A strict-correlation bound on the ground state of three electrons hopping on 6 sites of a square lattice

A finite lattice model has three spin-polarized electrons, at most one per site. The sites are A (0,0), B (1,0), C (2,0), D (0,1), E (1,1), F (0,2):

  A B C
  D E
  F

The Coulomb pair energy 60/r is rounded to w = 60, 42, 30, 27, 21 at squared distances r² = 1, 2, 4, 5, 8. An attraction −w to each of A and D (−90 on the site itself) gives the rounded site energies v = A −150, B −102, C −57, D −150, E −102, F −90. With n_i counting the particles on site i, the Hamiltonian is Ĥ = T + Σ v_i n_i + W, where W is the total repulsion and T hops with amplitude −t = −20 along the bonds AB, AD, BC, BE, DE, DF. E₀ is its lowest eigenvalue.

Bounds are rounded outwards (lower ones down, upper ones up). Gaps come from the printed numbers.

The pair energies are
   B  C  D  E  F
A 60 30 60 42 30
B    60 42 60 27
C       27 42 21
D          60 60
E             42

Upper bounds. Without hopping, a best configuration (list of occupied sites) is ABD, with repulsion 60 + 60 + 42 = 162 and site energy −402, so E₀ ≤ −240. A trial vector from diagonalizing 20 states gives E₀ ≤ −289.608, with ⟨n⟩ = A 0.95, B 0.49, C 0.24, D 0.65, E 0.34, F 0.33. Gaps are relative to the 49.608 that hopping gains.

Lower bounds. For any potential u, Ĥ = (T + Σ (v_i + u_i) n_i) + (W − Σ u_i n_i). The first part describes free fermions, and is at least the sum of its lowest filled levels, which are rounded down here. The second is classical, and is at least its minimum over the 20 configurations.
1. Take u = 0. The filled levels sum to −179.502 − 140.903 − 118.168 = −438.573. The classical minimum is 81, at ACF. So E₀ ≥ −357.573 (gap 137%).
2. Take u = −v, which leaves bare hopping. The filled levels sum to −44.722 − 20.000 + 0.000 = −64.722. The classical minimum is 162 − 402 = −240, at ABD (tied with ACD, ADE and ADF). So E₀ ≥ −304.722 (gap 30%).
3. Take the mean field of the trial occupations, Σ_{j≠i} w_ij ⟨n_j⟩, rounded and shifted: u = (3, 31, 0, 27, 35, 3). The filled levels sum to −165.065 − 124.682 − 91.300 = −381.047. The classical minimum is 129 − 69 = 60, at BEF. So E₀ ≥ −321.047 (gap 63%).
4. Maximize over u, which is Kohn–Sham theory with the strictly correlated functional, and round: u = (42, 45, 0, 54, 42, 9). The filled levels sum to −133.556 − 99.676 − 80.057 = −313.289. The classical minimum is 162 − 141 = 21, at ABD (tied with ABF, ACD, AEF, BDE and BDF). So E₀ ≥ −292.289 (gap 5.4%).

Before u is rounded, mixtures of the free ground states and of the classical minima share one density, A 0.94, B 0.43, C 0.24, D 0.63, E 0.37, F 0.38 (uncertified; rounding makes them total 2.99). The determinant of the filled levels is itself a trial state, with energy at most −288.8. The gap of 2.681 has two sources: the trial vector lies 0.505 above step 4's sum of levels and 2.176 above its classical minimum. Eight of the vector's likeliest configurations are
configuration | repulsion W | Σu | W − Σu above its minimum | probability
ABD | 60 + 60 + 42 = 162 | 141 | 0 | 0.286
ADE | 60 + 42 + 60 = 162 | 138 | 3 | 0.160
ACD | 30 + 60 + 27 = 117 | 96 | 0 | 0.156
ABF | 60 + 30 + 27 = 117 | 96 | 0 | 0.135
AEF | 42 + 30 + 42 = 114 | 93 | 0 | 0.104
ACF | 30 + 30 + 21 = 81 | 51 | 9 | 0.056
ABE | 60 + 42 + 60 = 162 | 129 | 12 | 0.027
BDE | 42 + 60 + 60 = 162 | 141 | 0 | 0.018

Changing the hopping, with u optimized anew and each gap relative to that hopping's gain:
t | E₀ ≥, with u = 0 | E₀ ≥, best u | E₀ ≤ | gap
1 | −322.1 | −241.575 | −241.504 | 4.7%
3 | −324.5 | −245.56 | −245.04 | 10%
10 | −335.6 | −263.60 | −261.44 | 10%
20 | −357.6 | −292.289 | −289.608 | 5.4%
30 | −383.9 | −322.81 | −319.72 | 3.9%
100 | −598.3 | −545.89 | −541.49 | 1.5%